Bosons with frustrated hopping on the square lattice with diagonals at filling 1/3

Each site of the infinite square lattice with diagonals (both diagonals of every square are bonds) holds any number of bosons, n = b†b. A site has 4 side bonds and 4 diagonal bonds.
H = Σ_side K_ij + Σ_diagonal K_ij + Σ u_i, with K_ij = b_i†b_j + h.c. and u = 10n(n − 1).
Bound e, the lowest energy per site at mean density ⟨n⟩ = 1/3.

Bounds and percentage ranges are rounded outwards (lower ends down, upper ends up). Gaps and other percentages come from the printed numbers.

Anderson's bound writes H as a sum of overlapping cluster Hamiltonians h, each at least its lowest level. A chemical potential handles the density: replacing u by v = u + 8n shifts e by 8/3. Each h conserves N = Σ n, so small N can be diagonalized (levels at or near the minimum are rounded down, to certified floors). For the tail of large N, h is bounded by a sum of one-site floors, since ±K_ij ≤ n_i + n_j.
A side bond has h = K₁₂ + (1/8)(v₁ + v₂). On |0, 2⟩, |1, 1⟩, |2, 0⟩ it is [9/2, √2, 0; √2, 2, √2; 0, √2, 9/2]. For N = 0…2 the lowest levels are 0, −0.0001, 0.892. For whole n the floor is 1.25n² − 1.25n ≥ 0 on each end, so h ≥ 0 for all N.
A diagonal bond has the same h as a side bond.
So e ≥ −8/3 + 2 × (−0.0001) + 2 × (−0.0001) ≥ −2.668.

Trial states bound e from above. The best Gutzwiller product of one-site states that was found has probabilities P(0), P(1), … ≈ 0.671, 0.324, 0.005, <0.001, … with |⟨b⟩| = 0.52; its phases are optimized over a 2-site cell. From its unrounded amplitudes, on-site energy 0.0906 and hopping −1.0855 give e ≤ −0.994. Products of clusters of 2 sites, holding 1/4 of the diagonal bonds, give −1.005. Those of 3 sites, holding 1/3 of the side bonds and 1/6 of the diagonal bonds, give −1.011. Those of 4 sites, holding 1/2 of the side bonds and 1/4 of the diagonal bonds, give −1.016.

In the table, a cluster's bonds first have equal weights within a class, each with its share of its ends. Then each u, n and bond gets its own weight. The chemical potential is optimized for every entry. Sectors up to the listed N are certified one by one. A 4-clique is four mutually bonded sites, and also counts as two triangles on one bond. Gaps from the reweighted bounds to −1.016 are relative to T = 1.10, the size of the hopping energy in the cluster product.
clusters | sites | N ≤ | states in the largest sector | e ≥ (equal) | e ≥ (reweighted) | gap | seconds
bonds | 2, 2 | 24 | 25 | −2.667 | −2.667 | 150% | 0.2
pairs of adjacent bonds of one class | 3, 3 | 4 | 15 | −2.667 | −2.667 | 150% | 0.07
triangles | 3 | 4 | 15 | −1.778 | −1.501 | 44% | 0.04
4-cliques | 4 | 5 | 56 | −1.334 | −1.334 | 29% | 0.03
two triangles on one bond | 4, 4, 4 | 5 | 56 | −1.582 | −1.334 | 29% | 0.4

At the optimum the 4-site cluster has N = 0, 1 and 2 with weights 0.12, 0.43 and 0.45, and P(n) ≈ 0.667, 0.333, <0.001, …, against 0.671, 0.325, 0.004, <0.001, … in the cluster product. Thus −1.334 ≤ e ≤ −1.016, and the Gutzwiller bound is too high by 2.0% to 31% of T.

With the hopping scaled by s, using reweighted 4-cliques:
s | e ≥ | Gutzwiller e ≤ | its largest |⟨b⟩|
1/4 | −0.334 | −0.229 | 0.49
1/2 | −0.667 | −0.472 | 0.50
3/4 | −1.001 | −0.728 | 0.51
5/4 | −1.667 | −1.270 | 0.53
3/2 | −2.001 | −1.554 | 0.54
2 | −2.667 | −2.139 | 0.55
As e is concave in s, the true hopping energy at s = 1 is at least (−2.667 + 1.016)/1 = −1.651 and at most (−1.016 + 0.334)/0.75 < −0.909.